An acceptor in a spherical valence band in an exchange field

The Luttinger parameters are γ₁ = 1 and γ₂ = γ₃ = 0.2. With spin-3/2 matrices J, in effective atomic units, H = 0.75p² − 0.2(p·J)² − 0.2J_z − 1/r. Enclose E, the lowest level with F_z = L_z + J_z = 5/2 and odd parity, in the 3D continuum.

Bounds are rounded outwards (lower ones down, upper ones up). Gaps and percentages come from the printed numbers.

The bands' inverse masses are 0.6 and 1.4. At p = 0 the states J_z = 3/2, 1/2, −1/2, −3/2 have energies −0.3, −0.1, 0.1 and 0.3, so the lowest edge is E₀ = −0.3. The kinetic energy is ½p·Gp for a 12×12 matrix G, whose symmetric choice has eigenvalues 0.2 (×4), 1.2 (×6) and 2 (×2). The momenta commute, so 0.4iε_abc J_c can be added to G_ab for free, which makes them 0.6 (×10) and 3 (×2).

The kinetic energy is at least 0.3p², and the sector's lowest Coulomb level has n = 2, so E ≥ −1/(2·0.6·2²) − 0.3 ≥ −0.5084. From above, the trial function r e^(−λr) with nℓ, m, spin = 2p, 1, 3/2 has ⟨H⟩ = 0.54λ² − 0.5λ − 0.3, and λ = 0.46 gives E ≤ −0.4157.

To prove E ≥ ε, show that H − ε has no negative eigenvalue. For a share t of the kinetic energy, write H − ε = [t(p² + λ²)/2 − 1/r] + W. The bracket is diagonal in the Sturmians, which are Coulomb functions with the common exponent λ and ⟨1/r⟩ = 1. Its entries are tλn − 1, with n = radial nodes + ℓ + 1, so only the first few are negative. W is a sum of squares ‖Xψ‖². Projecting each Xψ on a few Sturmians can only lower it, and leaves a finite matrix (Bazley–Fox).

Take t = 0.59, λ = 0.7 and ε = −0.4446, so that W = ½p·(G − 0.59)p + diag(0.00005, 0.20005, 0.40005, 0.60005). Drop the last term, which is positive. Let c₁ to c₆ be ψ's coefficients on (nℓ, m, spin) = (2p, 1, 3/2), (3p, 1, 3/2), (4p, 1, 3/2), (4f, 3, −1/2), (4f, 2, 1/2), (4f, 1, 3/2). The bracket is nonnegative on all others, and on these it gives
  −0.174c₁² + 0.239c₂² + 0.652c₃² + 0.652c₄² + 0.652c₅² + 0.652c₆².
Projected on n ≤ 3, the term in p·(G − t)p adds
  0.2862(c₁ + 0.004076c₂ − 0.3136c₃ + (45√3/92)c₄ − (45√2/92)c₅ + (9√15/92)c₆)²
  + 0.003495(c₂ + (√10/5)c₃ − (8√3/49)c₄ + (8√2/49)c₅ − (8√15/245)c₆)²
  + 0.001750(c₃)²
  + 0.009536(c₄ − 0.3670c₅ + (8√5/89)c₆)²
  + 0.006823(c₅ − 0.1263c₆)²
  + 0.005613(c₆)².
The sum has the diagonal 0.112, 0.242, 0.683, 0.867, 0.797, 0.699. Eliminating c₆ down to c₁ gives the pivots 0.699, 0.789, 0.822, 0.673, 0.242, 0.0028. With no negative pivots, E ≥ −0.4446.

Now every square is projected on n ≤ N + 1 and ℓ ≤ max ℓ + 1. The upper bound is Rayleigh–Ritz's on n ≤ N, with its own λ, and both are checked in interval arithmetic.
N | max ℓ | functions | λ | t | lower | upper | gap/binding | seconds, given λ
2 | 1 | 1 | 0.7 | 0.58 | −0.445 | −0.415 | 0.24 | 0.2
3 | 2 | 2 | 0.65 | 0.59 | −0.4305 | −0.415 | 0.12 | 0.1
4 | 3 | 6 | 0.65 | 0.59 | −0.42741 | −0.4253 | 0.017 | 0.1
6 | 5 | 18 | 0.65 | 0.59 | −0.42657 | −0.426341 | 0.0018 | 0.2
8 | 6 | 34 | 0.65 | 0.59 | −0.426452 | −0.426396 | 4.4e-4 | 0.2
11 | 7 | 74 | 0.65 | 0.59 | −0.426420 | −0.4264079 | 9.6e-5 | 0.2
15 | 8 | 122 | 1.2 | 0.17 | −0.42640969 | −0.42640884 | 6.7e-6 | 0.3
21 | 9 | 242 | 1.5 | 0.11 | −0.426408998 | −0.426408928 | 5.5e-7 | 0.5
The binding energy obeys 0.126408928 ≤ E₀ − E ≤ 0.126408998, and relative gaps use its lower end. The earlier lower bounds fall short of the best upper one by 65% (heaviest mass) and 14% (the worked projection).

Keeping only the lowest angular momenta, at N = 11 and the same λ, with t searched afresh:
max ℓ | its weight in ψ at N = 21 (uncertified) | lower | upper
1 | 0.96041 | −0.444 | −0.415
3 | 0.03938 | −0.426491 | −0.426320
5 | 2.1e-4 | −0.426420 | −0.4264077

The best Ritz function's moments (uncertified), with the first trial's in brackets, are ⟨1/r⟩ ≈ 0.263 (0.230), ⟨r⟩ ≈ 4.82 (5.43), ⟨p²⟩ ≈ 0.295 (0.212), ⟨J_z⟩ ≈ 1.47 (1.50) and ⟨J_z²⟩ ≈ 2.21 (2.25).

Other levels, bounded the same way:
sector | level | lower | upper | level − E ≥ | ≤
F_z = 3/2, even | 1 | −0.87291 | −0.87286 | −0.44651 | −0.44645
F_z = 1/2, even | 1 | −0.68472 | −0.68462 | −0.25832 | −0.25821
F_z = 3/2, odd | 1 | −0.46959 | −0.46958 | −0.04319 | −0.04317

The sector's lowest level of H + gJ_z is concave in g, and its slope is the mean ⟨J_z⟩. So the chords between lower bounds at ±g and E ≤ −0.426408928 enclose that mean.
g | lower at g | lower at −g | mean ≥ | ≤
0.06 | −0.338263219 | −0.515141228 | 1.4690 | 1.4789
0.006 | −0.417562371 | −0.435261276 | 1.47442 | 1.47540
0.0006 | −0.425524076 | −0.427293977 | 1.47475 | 1.47509